Carrying a lower bound's operators from one molecule to another: 6 electrons in 5 orbitals of acrolein with its H5–C1–C2–C3 dihedral at 80°

Acrolein (C₃H₄O, SMILES C=CC=O, with its heavy atoms numbered from the left), turned about its C1–C2 bond so that the dihedral H5–C1–C2–C3 is 80° (from 0°). Bond lengths in Å: C1–C2 1.33; C3–O 1.20. We keep 6 electrons in 5 atom-centred combinations of RHF/cc-pVDZ orbitals, and freeze the other 24. They are 1 = p(C3), 2 = p(O), 3 = p′(O), 4 = p(C1), 5 = p(C2).

Let a_p and b_p remove an up and a down electron from orbital p, and E_pq = a_p†a_q + b_p†b_q. Then H = Σ h_pq E_pq + ½ Σ (pq|rs) (E_pq E_rs − δ_qr E_ps) is defined by these rounded integrals, with h_pq = h_qp and (pq|rs) = (qp|rs) = (rs|pq). Any others are set to zero. That can drop small repulsion integrals, apart from their mean field, which we add to h. With that and the rounding, this H is only a model of the active space. Energies are in millihartree.
h11 = −2018, h22 = −2797, h33 = −2781, h44 = −1298, h55 = −1631, h12 = −147, h13 = −1, h14 = 10, h15 = −109, h23 = 5, h24 = −8, h25 = 3, h34 = −7, h35 = 5, h45 = −106
(11|11) = 644, (11|22) = 380, (11|33) = 376, (11|44) = 207, (11|55) = 317, (22|22) = 809, (22|33) = 700, (22|44) = 147, (22|55) = 215, (33|33) = 748, (33|44) = 151, (33|55) = 222, (44|44) = 605, (44|55) = 334, (55|55) = 619
(12|12) = 7, (13|13) = 2, (15|15) = 4, (23|23) = 38, (45|45) = 5
(11|12) = −7, (11|15) = −10, (11|35) = 2, (11|45) = −3, (22|12) = −11, (22|14) = −3, (22|15) = −7, (22|23) = −3, (22|24) = 4, (22|25) = 4, (33|12) = −8, (33|14) = −3, (33|15) = −7, (33|23) = −2, (33|24) = 4, (33|25) = 4, (33|45) = −2, (44|12) = −4, (44|15) = −2, (44|24) = 5, (44|45) = −15, (55|12) = −6, (55|14) = 2, (55|15) = −6, (55|25) = 6, (55|35) = 3, (55|45) = −15

E₀ is the lowest energy of this finite-basis H for 6 electrons with total spin 0. ⟨H⟩ is linear in the moments γ_pq = ⟨E_pq⟩ and Γ(pq|rs) = ⟨E_pq E_rs⟩ − δ_qr γ_ps, the spin-free one- and two-electron reduced density matrices (RDMs). As H is real, we can take the state to be real, with γ_pq = γ_qp and Γ(pq|rs) = Γ(rs|pq) = Γ(qp|sr). Minimizing ⟨H⟩ over all values of the moments that meet a chosen set of necessary conditions is a semidefinite program, and gives a lower bound (the variational 2-RDM method, or bootstrap).

Our operators are the excitations E_pq, the triplet excitations M_pq = √6 b_p†a_q, the singlet pairs S_pq = b_q a_p + b_p a_q, the triplet pairs T_pq = √6 a_q a_p, the hole pairs S† and T†, and c_p = √2 a_p and c†. The square roots only clear fractions. Averaging a state over all directions of its spin leaves γ and Γ unchanged, so we always do so, for trial states too. Then γ and Γ determine the averages of our operators' products, through ⟨a_p†a_q⟩ = γ_pq/2, ⟨a_p†b_r†b_s a_q⟩ = [2Γ(pq|rs) + Γ(ps|rq)]/6 and ⟨a_p†a_r†a_s a_q⟩ = [Γ(pq|rs) − Γ(ps|rq)]/6, and the same with a and b exchanged.

The N-representability conditions that we impose are:
- Sum rules, two for the number of electrons and one for the total spin: Σ γ_pp = 6, Σ_r Γ(pq|rr) = 5γ_pq and Σ_r Γ(pr|rq) = −γ_pq.
- The square O†O has ⟨O†O⟩ ≥ 0 for every real combination O of the operators in a chosen basis, so that their moment matrix ⟨A†B⟩ is positive semidefinite. It has a block for each type of operator, and the constant 1 counts as type E. Complete blocks give the P (S, T), Q (S†, T†) and G (E, M) conditions.

For a cubic operator O, the three-body terms cancel in the anticommutator {O†, O} = O†O + OO†, which we take as its square. So ⟨{O†, O}⟩ ≥ 0 is one more condition on the same moments (Erdahl). Cubic operators in the basis get blocks of their own, with entries ⟨{A†, B}⟩. The blocks Ec and Ma hold the products E_pq c_r (spin 1/2) and M_pq a_r (spin 3/2), and if complete they give the T2 condition. Sc and Ta hold S_pq c_r (spin 1/2) and T_pq a_r (spin 3/2), and give T1. Not all are independent, as S_pq c_r + S_qr c_p + S_rp c_q = 0.

This H is small enough to diagonalize, so we do that first. To make a trial state, we take the main kets of the exact lowest state, and optimize and round their amplitudes. This trial state, which we don't normalize, gives an upper bound. In its kets, pq creates the singlet pair a_p†b_q† + a_q†b_p†, and pp creates a_p†b_p†.
ψ = 500|22 33 45⟩ + 443|12 33 45⟩ + 367|22 33 55⟩ + 324|12 33 55⟩ + 268|12 33 44⟩ + 248|22 33 44⟩ + 203|11 33 45⟩ + 195|14 22 33⟩ − 192|11 24 33⟩ + 154|15 22 33⟩ + 128|11 33 55⟩ − 121|11 25 33⟩ + 121|11 33 44⟩ − 118|24 33 55⟩ − 91|15 24 33⟩ + 65|25 33 44⟩ − 40|14 33 55⟩ + 38|11 22 33⟩ + 27|15 33 44⟩ + 20|22 34 55⟩ + 16|15 22 34⟩ + 12|12 34 55⟩ − 12|22 35 44⟩ − 10|11 22 45⟩ + 8|11 24 35⟩ − 8|12 35 44⟩ − 6|11 22 44⟩ − 6|11 22 55⟩ + 5|11 22 34⟩ − 5|13 22 44⟩ + 4|11 23 45⟩ + 4|11 34 55⟩ + 4|13 22 45⟩ − 3|11 35 44⟩
Its energy is U ≈ −8556.002, and its correlation energy, counted from the determinant of its most occupied natural orbitals, is 59. The orbitals hold 0.79, 1.29, 2.00, 0.91 and 1.01 electrons. By the gap we mean U minus the lower bound, and by a gain or loss a rise or fall of the lower bound. We also use E₀ to judge our progress and decide when to stop.

We start with every linear and quadratic operator in the basis. The bound is then −8557.899.

At each step we look for single operators or small groups that would rule out the current minimizer, and shortlist them, mainly by cheap estimates that use ψ. We try each candidate by solving again, and keep the one that raises the bound most per operator. Those that we show or work through are picked afterwards: the winner, and a sample that favours large gains and violations. Choices are made before rounding, and ties or very near ties are broken arbitrarily. Gains, losses and computed bounds follow from the rounded gaps, so a very small gain or loss shows as zero. Moments, matrix entries, weights and other diagnostics are each rounded from unrounded values, so they can disagree in the last digits, or show as zero when small. Numbers are computed in floating point unless they are called proved. Proved bounds are rounded outwards, and the windows between them come from the printed numbers, as do percentages. By the minimizer we mean the optimal moments, taken near their analytic centre if they aren't unique.

The dual solution is a certificate: it writes ⟨H⟩ as the bound plus nonnegative terms, such as weighted squares. A term's slack is its value in ψ, so the slacks add up to the gap and show where the bound, or ψ, falls short. In a tight certificate, an operator's square can therefore have a large weight only if the operator nearly annihilates ψ. A certificate's split into squares isn't unique, so squares that we quote in different places can come from different splits. If a square averages to −v at the minimizer, forcing it up to zero should raise the bound by about kv²/2, where k is its stiffness. A new operator often gains more than that, since it allows other squares too. One extra solve gives the stiffness of every square: 1/k = gᵀ(∇²Φ)⁻¹g, where g is the gradient of that average with respect to the independent moments, and Φ = −μ Σ log det is the interior-point solver's barrier, summed over the blocks and scalar inequalities, at the central path's point with μ = gap/200.

Step 1. The gap is 1.897. We try 14 candidates, and show 8.
Terms with most slack, taking at most one from each block: the square of M54 + 0.9 M21 − 0.74 M22 + 0.53 M44 + … with weight 14 has 0.30; the square of E44 + 0.78 E55 + 0.28 E15 − 1.51 + … with weight 177 has 0.29; the square of S11 − 0.57 S55 − 0.51 S12 + 0.32 S44 + … with weight 27 has 0.25.
(a) The minimizer has Γ(22|44) = 1.139 (1.155 in ψ) and Γ(14|41) = −0.425 (−0.407 in ψ; coefficient 0 in ⟨H⟩). For A = S14c2, B = S24c1, C = S44c2 and D = S45c2,
⟨{A†, A}⟩ = 4 − 2γ11 − 2γ22 − 2γ44 + Γ(11|22) + 2Γ(11|44) + 2Γ(14|41) + Γ(22|44) = 0.499
⟨{A†, B}⟩ = −2 + γ11 + γ22 + γ44 − Γ(11|44) + Γ(12|21) − Γ(14|41) − Γ(22|44) − Γ(24|42) = 0.353, ⟨{B†, B}⟩ = 4 − 2γ11 − 2γ22 − 2γ44 + Γ(11|22) + Γ(11|44) + 2Γ(22|44) + 2Γ(24|42) = 1.035
⟨{A†, C}⟩ = −4γ14 + 2Γ(14|22) + 4Γ(14|44) = 0.219, ⟨{B†, C}⟩ = 2γ14 + 2Γ(12|24) − 2Γ(14|44) = −0.598, ⟨{C†, C}⟩ = 8 − 4γ22 − 8γ44 + 4Γ(22|44) + 4Γ(44|44) = 0.871
⟨{A†, D}⟩ = −2γ15 + 2Γ(14|45) + Γ(15|22) + 2Γ(15|44) = 0.365, ⟨{B†, D}⟩ = γ15 + Γ(12|25) − Γ(14|45) − Γ(15|44) = −0.262, ⟨{C†, D}⟩ = −4γ45 + 2Γ(22|45) + 4Γ(44|45) = 0.200, ⟨{D†, D}⟩ = 4 − 2γ22 − 2γ44 − 2γ55 + Γ(22|44) + Γ(22|55) + 2Γ(44|55) + 2Γ(45|54) = 2.60
So O = A − 0.8B − 0.8C − 0.2D has ⟨{O†, O}⟩ = −0.024, against 0.025 in ψ.
Adding S14c2, S24c1, S44c2 and S45c2 would give the enlarged matrix the lowest eigenvalue −0.013, whose eigenvector's square has stiffness 2500, which suggests a gain of 0.21. They gain 0.235.
(b) The minimizer has Γ(24|42) = −0.367 (−0.394 in ψ; coefficient 0 in ⟨H⟩) and Γ(22|55) = 1.307 (1.298 in ψ). For A = M24a5, B = M21a4 and C = M11a4,
⟨{A†, A}⟩ = 3γ22 − 2Γ(22|44) − 2Γ(22|55) − Γ(24|42) − Γ(25|52) + Γ(44|55) − Γ(45|54) = 0.1683
⟨{A†, B}⟩ = Γ(12|25) + Γ(14|45) + 2Γ(15|22) − Γ(15|44) = 0.379, ⟨{B†, B}⟩ = 3γ22 − 2Γ(11|22) + Γ(11|44) − Γ(12|21) − Γ(14|41) − 2Γ(22|44) − Γ(24|42) = 1.17
⟨{A†, C}⟩ = Γ(11|25) + 2Γ(12|51) = 0.488, ⟨{B†, C}⟩ = 3γ12 − 3Γ(11|12) − 2Γ(12|44) − Γ(14|42) = 0.613, ⟨{C†, C}⟩ = 3γ11 − 3Γ(11|11) − Γ(11|44) − 2Γ(14|41) = 1.97
So O = A − 0.2B − 0.18C has ⟨{O†, O}⟩ = −0.0042, against 0.0048 in ψ.
Adding M11a4, M21a4 and M24a5 would give eigenvalue −0.0048 and stiffness 10000, so we expect 0.12. They gain 0.152, though none of them helps alone.
Gains from other candidates: M11a4, M21a4, M24a5 and M52a4 → 0.315; M11a5, M21a2, M21a5 and M41a5 → 0.069; S11c2, S14c2 and S22c5 → 0.009; S11c2, S22c5 and S44c2 → 0.015; S14c2, S24c1, S44c1 and S44c2 → 0.377; S14c5, S15c4, S44c5 and S55c1 → 0.168.
We keep S14c2, S24c1, S44c1 and S44c2. The new certificate has S44c1 in the square of S14c2 − 0.86 S44c2 − 0.8 S24c1 − 0.25 S44c1, with weight 15.

Step 2. The gap is 1.520. We try 48 candidates, and show 7.
add | lowest eigenvector of the enlarged matrix | eigenvalue −v | eigenvector's square in ψ | k | kv²/2 | gain
S11c4, S25c4, S55c4 | 0.6 S55c4 + 0.5 S44c1 + 0.5 S25c4 − 0.2 S11c4 + … | −0.016 | 0.0081 | 1200 | 0.15 | 0.171
S11c5 | 0.7 S14c2 − 0.5 S44c2 − 0.4 S24c1 + 0.1 S11c5 + … | −0.0038 | 0.0032 | 28000 | 0.20 | 0.132
S14c5, S15c4, S22c4 | 0.7 S14c5 − 0.4 S14c2 + 0.4 S44c2 − 0.3 S15c4 + … | −0.012 | 0.0021 | 3300 | 0.24 | 0.204
S22c5 | 0.7 S14c2 − 0.5 S44c2 − 0.5 S24c1 + 0.06 S22c5 + … | −0.0018 | 0.0052 | 46000 | 0.075 | 0.058
S24c5 | 0.7 S14c2 − 0.5 S44c2 − 0.5 S24c1 + 0.07 S24c5 + … | −0.0010 | 0.0048 | 24000 | 0.012 | 0.023
S45c2 | 0.7 S14c2 − 0.5 S24c1 − 0.5 S44c2 − 0.05 S45c2 + … | −0.00047 | 0.0047 | 21000 | 0.002 | 0.006
S55c1 | 0.6 S14c2 − 0.5 S44c2 − 0.5 S24c1 + 0.08 S55c1 + … | −0.0012 | 0.0051 | 20000 | 0.014 | 0.025
We keep S11c5, which takes three electrons from p(C3) and p(C2). The new certificate has S11c5 in the square of S14c2 − 0.76 S44c2 − 0.67 S24c1 + 0.13 S11c5 + …, with weight 20.

Step 3. The gap is 1.388. We try 45 candidates, and show 6.
add | eigenvector | −v | in ψ | k | kv²/2 | gain
S11c2, S22c5 | 0.7 S11c2 + 0.4 S14c2 − 0.3 S44c2 + 0.3 S22c5 + … | −0.014 | 0.0040 | 1700 | 0.17 | 0.188
S11c2, S22c5, S24c5 | 0.7 S11c2 + 0.4 S14c2 + 0.3 S22c5 − 0.3 S44c2 + … | −0.019 | 0.0029 | 1600 | 0.29 | 0.283
S11c4, S24c5, S25c4, S55c4 | 0.6 S55c4 + 0.6 S25c4 − 0.3 S11c4 + 0.3 S44c1 + … | −0.023 | 0.0022 | 1600 | 0.42 | 0.463
S22c5 | 0.7 S14c2 − 0.5 S44c2 − 0.4 S24c1 + 0.06 S22c5 + … | −0.0017 | 0.0028 | 42000 | 0.061 | 0.056
S44c5 | 0.7 S14c2 − 0.5 S44c5 − 0.4 S24c1 − 0.3 S44c2 + … | −0.0016 | 0.0043 | 2100 | 0.003 | 0.004
S55c2 | 0.7 S44c2 − 0.4 S14c2 − 0.4 S55c2 + 0.3 S24c1 + … | −0.0017 | 0.0045 | 2000 | 0.003 | 0.004
We keep S11c4, S24c5, S25c4 and S55c4. The new certificate has S11c4 in the square of S25c4 + 0.97 S55c4 − 0.6 S11c4 − 0.56 S24c5 + …, with weight 13.

Step 4. The gap is 0.925. We try 45 candidates, and show 7.
Slack in each block or other part of the certificate, leaving out any that rounds to zero: E 0.32, M 0.10, S 0.17, S† 0.20, T† 0.05, Sc 0.09.
add | eigenvector | −v | in ψ | k | kv²/2 | gain
S13c4 | 0.6 S25c4 + 0.5 S55c4 − 0.4 S11c4 + 0.05 S13c4 + … | −0.0020 | 0.00081 | 34000 | 0.068 | 0.060
S13c5 | 0.6 S25c4 + 0.5 S55c4 − 0.4 S11c4 + 0.05 S13c5 + … | −0.0015 | 0.00080 | 30000 | 0.034 | 0.043
S14c5 | 0.8 S55c4 + 0.4 S14c5 + 0.3 S44c1 − 0.2 S11c4 + … | −0.0042 | 0.0032 | 4200 | 0.037 | 0.066
S15c4 | 0.6 S55c4 + 0.4 S25c4 + 0.4 S14c2 + 0.07 S15c4 + … | −0.00048 | 0.0020 | 34000 | 0.004 | 0.008
S15c4, S44c5 | 0.9 S44c5 + 0.3 S15c4 − 0.2 S25c4 − 0.2 S44c2 + … | −0.011 | 0.0030 | 3100 | 0.19 | 0.295
S23c4 | 0.7 S25c4 − 0.4 S11c4 − 0.4 S24c5 + 0.04 S23c4 + … | −0.0019 | 0.00070 | 27000 | 0.049 | 0.053
S55c2 | 0.7 S44c2 − 0.4 S55c2 − 0.4 S14c2 + 0.3 S24c1 + … | −0.0046 | 0.0026 | 3800 | 0.040 | 0.059
We keep S15c4 and S44c5. The new certificate has S15c4 in the square of S44c5 + 0.28 S15c4 − 0.19 S44c2 + 0.1 S44c1 + …, with weight 48, and its cross terms with S15c4 supply −5.6 of the coefficient −6 of Γ(11|45) in ⟨H⟩.

With 11 operators added, the gap is 0.630. We stop here, because the gap is small enough. Complete blocks would leave 0.038. We try removing each cubic operator in turn, but drop none.

The sum-of-squares certificate for the conditions that we chose, rounded to rational numbers and verified in exact arithmetic, proves E₀ ≥ −8556.633. These are some of its main squares:
weight | operator | slack
34 | S55† + 0.8 S45† + 0.64 S15† + 0.38 S44† + … | 0.03
50 | S44c5 + 0.27 S15c4 − 0.16 S25c4 − 0.14 S44c2 + … | 0.05
16 | S14c2 − 0.63 S24c1 − 0.59 S44c2 + 0.14 S11c5 + … | 0.02
15 | S55c4 + 0.94 S25c4 − 0.55 S11c4 − 0.51 S24c5 + … | 0.06
To see why S55† and S45† go together, note that S55†|12 33 44⟩ = −S45†|12 33 45⟩. These kets have amplitudes 268 and 443 in ψ, so they cancel in S55† + 0.6 S45†. Its square averages to 0.19 in ψ, against 0.61 for S55† alone.

With the trial state, we have proved −8556.633 ≤ E₀ ≤ −8556.002, a window of 0.631, or 1.1% of ψ's correlation energy. Our earlier diagonalization gave E₀ ≈ −8556.040, so the lower bound is off by 0.593 and the upper by 0.038.

The next molecule: Acrylamide (C₃H₅NO, SMILES C=CC(N)=O, with its heavy atoms numbered from the left), with the three bonds at C3 each 8° out of plane. Bond lengths in Å: C1–C2 1.32; C3–O 1.21. We keep 6 electrons in 5 atom-centred combinations of RHF/6-31G* orbitals, and freeze the other 32. They are 1 = p(C3), 2 = p(O), 3 = p(N), 4 = p(C1), 5 = p(C2). We choose molecules whose active orbitals, when localized, have the same pattern of σ and π bonds, if any. We number each one's orbitals to match the last as well as we can, by their integrals and mean-field density, and carry each operator over by those numbers. H now has these integrals:
h11 = −1926, h22 = −1955, h33 = −1914, h44 = −1348, h55 = −1621, h12 = −160, h13 = −119, h14 = 7, h15 = −104, h23 = 3, h24 = −7, h25 = 10, h34 = 1, h35 = 1, h45 = −144
(11|11) = 663, (11|22) = 382, (11|33) = 338, (11|44) = 204, (11|55) = 310, (22|22) = 802, (22|33) = 230, (22|44) = 181, (22|55) = 215, (33|33) = 675, (33|44) = 144, (33|55) = 212, (44|44) = 611, (44|55) = 338, (55|55) = 623
(12|12) = 7, (13|13) = 5, (15|15) = 4, (45|45) = 7
(11|12) = −6, (11|13) = −11, (11|15) = −9, (11|45) = −3, (22|12) = −9, (22|13) = −9, (22|15) = −5, (22|23) = 8, (22|25) = 3, (33|12) = −6, (33|13) = −3, (33|15) = −2, (33|23) = 10, (33|34) = 3, (33|35) = 2, (33|45) = −2, (44|13) = −3, (44|25) = 2, (44|34) = 3, (44|35) = −2, (44|45) = −11, (55|12) = −4, (55|13) = −2, (55|14) = 2, (55|15) = −4, (55|25) = 5, (55|45) = −12

As before, we first diagonalize H and make a trial state:
ψ = 500|22 33 45⟩ + 389|12 33 45⟩ + 383|22 33 55⟩ + 283|22 33 44⟩ + 282|12 33 55⟩ + 251|12 33 44⟩ + 216|13 22 45⟩ − 164|11 23 45⟩ + 161|13 22 55⟩ + 147|11 33 45⟩ + 137|13 22 44⟩ + 131|14 22 33⟩ − 111|11 23 44⟩ − 107|11 23 55⟩ + 104|15 22 33⟩ − 98|11 24 33⟩ + 98|11 33 55⟩ + 97|11 33 44⟩ − 68|11 25 33⟩ − 59|24 33 55⟩ + 54|11 22 45⟩ − 53|11 22 34⟩ − 47|22 34 55⟩ − 38|11 22 35⟩ + 37|11 22 55⟩ + 37|25 33 44⟩ + 35|11 22 44⟩ + 33|22 35 44⟩ + 29|14 23 55⟩ − 27|15 24 33⟩ − 21|15 23 44⟩ + 17|11 22 33⟩ − 17|14 33 55⟩ − 17|15 22 34⟩ + 11|15 33 44⟩ − 10|12 34 55⟩ + 10|12 35 44⟩ − 10|14 22 55⟩ + 8|15 22 44⟩ − 7|11 34 55⟩ + 7|11 35 44⟩ − 4|23 44 55⟩
Its energy is U ≈ −7125.656, and its correlation energy, counted from the determinant of its most occupied natural orbitals, is 48. The orbitals hold 0.79, 1.45, 1.79, 0.94 and 1.03 electrons.

With the same 11 cubic operators, the bound is −7126.358 and the gap is 0.702. This is what removing some of them would lose, for the last H and for this one:
operator | loss before | loss now
S11c4 | 0.360 | 0.092
S11c5 | 0.178 | 0.059
S14c2 | 0.170 | 0.007
S15c4 | 0.272 | 0.094
S24c1 | 0.190 | 0.006
S25c4 | 0.246 | 0.101
S44c2 | 0.268 | 0.046
S44c5 | 0.287 | 0.111
S55c4 | 0.305 | 0.078

Step 1. The gap is 0.702. We try 41 candidates, and show 9.
Terms with most slack: the square of E44 + 0.45 E54 − 0.39 E45 − 0.62 + … with weight 127 has 0.08; the square of T12† − 0.6 T45† + 0.48 T13† + 0.22 T23† + … with weight 45 has 0.08; the square of S44c5 − 0.45 S55c4 − 0.37 S25c4 + 0.2 S15c4 + … with weight 26 has 0.08.
add | eigenvector | −v | in ψ | k | kv²/2 | gain
S13c4 | 0.6 S55c4 + 0.6 S25c4 − 0.4 S24c5 + 0.07 S13c4 + … | −0.0018 | 0.0013 | 21000 | 0.034 | 0.039
S13c5 | 0.7 S55c4 + 0.5 S25c4 − 0.4 S24c5 + 0.07 S13c5 + … | −0.0019 | 0.0015 | 21000 | 0.038 | 0.040
S14c3 | 0.6 S25c4 + 0.5 S55c4 − 0.4 S24c5 − 0.2 S14c3 + … | −0.0022 | 0.0022 | 12000 | 0.029 | 0.042
S22c5 | 0.7 S55c4 + 0.5 S25c4 − 0.4 S44c5 − 0.03 S22c5 + … | −0.00047 | 0.0018 | 69000 | 0.008 | 0.011
S34c2 | 0.7 S55c4 − 0.5 S44c5 + 0.4 S25c4 − 0.03 S34c2 + … | −0.00024 | 0.0020 | 130000 | 0.004 | 0.006
S35c4 | 0.7 S25c4 + 0.4 S55c4 − 0.4 S24c5 + 0.1 S35c4 + … | −0.0017 | 0.0043 | 8200 | 0.012 | 0.022
S45c1 | 0.5 S15c4 + 0.5 S25c4 − 0.4 S24c5 + 0.3 S45c1 + … | −0.00028 | 0.0010 | 12000 | <0.001 | 0.001
S55c1 | 0.5 S25c4 − 0.4 S55c1 + 0.4 S44c1 − 0.4 S44c5 + … | −0.0023 | 0.0037 | 4200 | 0.011 | 0.016
S55c2 | 0.7 S44c5 − 0.4 S44c2 + 0.4 S55c2 + 0.2 S15c4 + … | −0.0032 | 0.0022 | 3200 | 0.016 | 0.022
We keep S14c3, which takes three electrons from p(C3), p(N) and p(C1).

Step 2. The gap is 0.660. We try 41 candidates, and show 8.
Slack by part: E 0.21, M 0.10, S 0.06, S† 0.09, T† 0.10, Sc 0.10.
add | eigenvector | −v | in ψ | k | kv²/2 | gain
S12c5 | 0.8 S44c5 + 0.5 S55c4 + 0.2 S15c4 + 0.05 S12c5 + … | −0.00054 | 0.0010 | 110000 | 0.016 | 0.017
S12c5, S22c5, S55c1 | 0.6 S55c4 + 0.5 S55c1 − 0.4 S44c1 + 0.4 S44c5 + … | −0.0052 | 0.0021 | 4300 | 0.058 | 0.080
S14c5, S55c2, S55c3 | 0.5 S55c2 + 0.5 S44c5 − 0.4 S44c2 + 0.4 S14c5 + … | −0.0053 | 0.0023 | 3000 | 0.042 | 0.069
S15c2 | 0.8 S44c5 + 0.5 S55c4 + 0.2 S15c4 − 0.05 S15c2 + … | −0.00026 | 0.0010 | 240000 | 0.008 | 0.009
S34c2 | 0.6 S44c5 − 0.5 S25c4 − 0.5 S55c4 + 0.03 S34c2 + … | −0.00023 | 0.0015 | 120000 | 0.003 | 0.006
S35c2 | 0.5 S55c4 − 0.5 S44c5 + 0.5 S25c4 − 0.024 S35c2 + … | −0.00021 | 0.0015 | 170000 | 0.004 | 0.006
S55c1 | 0.5 S44c5 − 0.4 S25c4 + 0.4 S55c1 + 0.3 S55c4 + … | −0.0018 | 0.0029 | 5700 | 0.009 | 0.014
S55c2 | 0.7 S44c5 − 0.5 S44c2 + 0.4 S55c2 − 0.2 S55c4 + … | −0.0034 | 0.0022 | 3400 | 0.020 | 0.031
We keep S55c2, which takes three electrons from p(O) and p(C2). Note that S44c2|22 33 44⟩ = S55c2|22 33 55⟩. These kets have amplitudes 283 and 383 in ψ, so they cancel in S44c2 − 0.74 S55c2. Its square averages to 0.12 in ψ, against 1.1 for S44c2 alone. The new certificate has S55c2 in the square of S44c5 − 0.61 S55c4 − 0.47 S25c4 − 0.3 S44c2 + 0.18 S55c2 + …, with weight 21.

In tables, O combines the new operators, and perhaps some already in the basis, so that its square has a negative average at the minimizer.

Steps 3 to 5, showing only what we keep:
step | gap | add | O | ⟨{O†, O}⟩ | in ψ | gain
3 | 0.629 | S35c4, S44c3 | (no short one found with round coefficients and a sizeable violation) | – | – | 0.067
4 | 0.562 | S25c3 | (no short one found with round coefficients and a sizeable violation) | – | – | 0.028
5 | 0.534 | S11c2, S11c3, S22c1, S22c5, S23c1 | (no short one found with round coefficients and a sizeable violation) | – | – | 0.112

With 10 operators added, the gap is 0.422. We stop here to keep the program small. We try removing each cubic operator in turn, and drop S14c2, S14c3 and S24c1, which add little. The gap is then 0.443.

The sum-of-squares certificate for the conditions that we chose, rounded to rational numbers and verified in exact arithmetic, proves E₀ ≥ −7126.099. These are some of its main squares:
weight | operator | slack
77 | E11 + 0.78 E21 − 0.48 E22 − 0.66 + … | 0.036
34 | S44c5 + 0.23 S15c4 − 0.19 S25c4 − 0.16 S44c2 + … | 0.022
17 | S11c2 + 0.91 S22c1 − 0.57 S25c4 + 0.43 S24c5 + … | 0.053
16 | S55c4 + 0.55 S25c4 + 0.47 S44c1 − 0.36 S24c5 + … | 0.031
Note that E21|12 33 45⟩ = E22|22 33 45⟩ and E21|15 24 33⟩ = −0.5 E22|22 33 45⟩. In ψ, |12 33 45⟩, |15 24 33⟩ and |22 33 45⟩ have amplitudes 389, −27 and 500, so they cancel in E21 − 0.81 E22. Its square averages to 0.28 in ψ, against 1.0 for E21 alone.
Note that S11c2|11 23 45⟩ = S22c1|13 22 45⟩. These kets have amplitudes −164 and 216 in ψ, so they cancel in S11c2 + 0.76 S22c1. Its square averages to 0.12 in ψ, against 0.40 for S11c2 alone.
Note that (S55c4)†|14 22 33⟩ = −(S44c1)†|22 33 55⟩. These kets have amplitudes 131 and 383 in ψ, so they cancel in the adjoint of S55c4 + 0.34 S44c1. Its square averages to 0.010 in ψ, against 0.13 for S55c4 alone.

With the trial state, we have proved −7126.099 ≤ E₀ ≤ −7125.655, a window of 0.444, or 0.93% of ψ's correlation energy. Our earlier diagonalization gave E₀ ≈ −7125.669, so the lower bound is off by 0.430 and the upper by 0.014.

Here is a summary, with the gap that each H has if we give it the final basis, or complete blocks:
molecule | gap at first | added | dropped | kept | gap then | with the final basis | with complete blocks
1 | 1.897 | 11 | 0 | 11 | 0.630 | 0.432 | 0.038
2 | 0.702 | 10 | 3 | 18 | 0.443 | 0.443 | 0.014